The best order of 6 unequal line charges in a linear harmonic trap

6 classical particles move on the x axis: 4 of kind A (charge q = 2, trap energy 0.5x²) and 2 of kind B (charge q = 3, trap energy 0.5x²). A pair at distance r adds −qq′ ln r. Find the order in the ground state, and enclose its energy E₀.

Bounds, including the cost of other orders, are rounded outwards (lower ones down, upper ones up), and the closest rival's energy down and its slack up. Percentages come from the printed bounds.

Clusters first. Write each trap energy as kx²/2. The k total 6, so Lagrange's identity bounds the trap energy below by Σ_pairs kk′r²/12, and each pair can be minimized alone.
pair | number | energy | best r | minimum
AA | 6 | (1/12)r² − 4 ln r | 4.899 | −4.3561
AB | 8 | (1/12)r² − 6 ln r | 6 | −7.7506
BB | 1 | (1/12)r² − 9 ln r | 7.348 | −13.4504
So E₀ ≥ −101.60. The sum of a triple's three such pair energies has the minimum (certified as below) AAA −11.682 (×4), AAB −18.471 (×12), BAB −27.706 (×4). Each pair lies in 4 triples, and dividing the total by 4 gives E₀ ≥ −94.81. The 15 clusters of 4, divided by 6, give −90.61. The 6 clusters of 5, divided by 4, give −87.71.

In a fixed order each pair energy is convex in x′ − x, so it lies above its tangent at trial positions, a constant force qq′/r. The particles then decouple. With G the net force on one from the others, minimizing kx²/2 − Gx gives E ≥ E_trial − Σ (kx − G)²/(2k) for that whole order. Take BAAAAB at −5.7, −2.7, −0.9, 0.9, 2.7, 5.7. For each later particle, a row gives the distance, the pair energy and the force on that particle.
B₁ | 3, −6.5917, 2 | 4.8, −9.4117, 1.25 | 6.6, −11.3224, 0.909 | 8.4, −12.7694, 0.714 | 11.4, −21.9025, 0.789
A₂ | 1.8, −2.3511, 2.222 | 3.6, −5.1237, 1.111 | 5.4, −6.7456, 0.741 | 8.4, −12.7694, 0.714
A₃ | 1.8, −2.3511, 2.222 | 3.6, −5.1237, 1.111 | 6.6, −11.3224, 0.909
A₄ | 1.8, −2.3511, 2.222 | 4.8, −9.4117, 1.25
A₅ | 3, −6.5917, 2
particle | G | kx | slack
B₁ | −5.662 | −5.7 | 0.00072
A₂ | −2.788 | −2.7 | 0.0039
A₃ | −0.77 | −0.9 | 0.0085
A₄ | 0.77 | 0.9 | 0.0085
A₅ | 2.788 | 2.7 | 0.0039
B₆ | 5.662 | 5.7 | 0.00072
The rows' pair energies sum to −61.9977 − 26.9898 − 18.7972 − 11.7628 − 6.5917, and the trap adds 40.5900. The minimum for BAAAAB is therefore in [−85.576, −85.549].

trial for BAAAAB | lower | upper | gap/(Σ_pairs qq′)
equal spacing 2.3 from −5.75, matched to the equilibrium | −89.4 | −83.7 | 7.0%
equilibrium rounded to 0.1 | −85.576 | −85.549 | 0.033%
equilibrium rounded to 0.01 | −85.554199 | −85.554115 | 0.00010%
equilibrium rounded to 0.001 | −85.5541561 | −85.5541508 | 6.5×10⁻⁶%
Here Σ_pairs qq′ = 81. Measured from the final upper bound, the cluster bounds leave 20%, 11%, 6.2% and 2.7%.

The closest rival, ABAAAB, taken at −5.4, −3.2, −0.8, 0.9, 2.8, 5.7, has the unbalanced forces 0.14, −0.047, −0.218, 0.196, −0.165, 0.094, so it can't go below its energy less its slack, −81.454 − 0.072 = −81.526. Certifying all 9 orders (up to reflection) at their equilibria, in interval arithmetic, took 0.02 s.
rank | order | spacings | E, at least
1 | BAAAAB | 2.97, 1.84, 1.76, 1.84, 2.97 | −85.5541519
2 | ABAAAB | 2.15, 2.36, 1.77, 1.84, 2.97 | −81.47
3 | AAAABB | 2.01, 1.79, 1.76, 2.37, 3.13 | −80.98
4 | AABAAB | 1.99, 2.04, 2.15, 1.84, 2.96 | −79.67
5 | AAABAB | 2.00, 1.79, 2.11, 2.12, 2.95 | −79.50
6 | ABAABA | 2.14, 2.36, 1.79, 2.36, 2.14 | −77.35
7 | AABABA | 1.98, 2.04, 2.16, 2.37, 2.13 | −75.51
8 | AAABBA | 2.00, 1.78, 2.12, 2.66, 2.11 | −75.28
9 | AABBAA | 1.97, 2.03, 2.56, 2.03, 1.97 | −73.60
The first equilibrium's energy is at most −85.5541518. So −85.5541519 ≤ E₀ ≤ −85.5541518, and the ground state is BAAAAB. Any inequivalent order costs at least 4.0 more, about 4.9% of Σ_pairs qq′.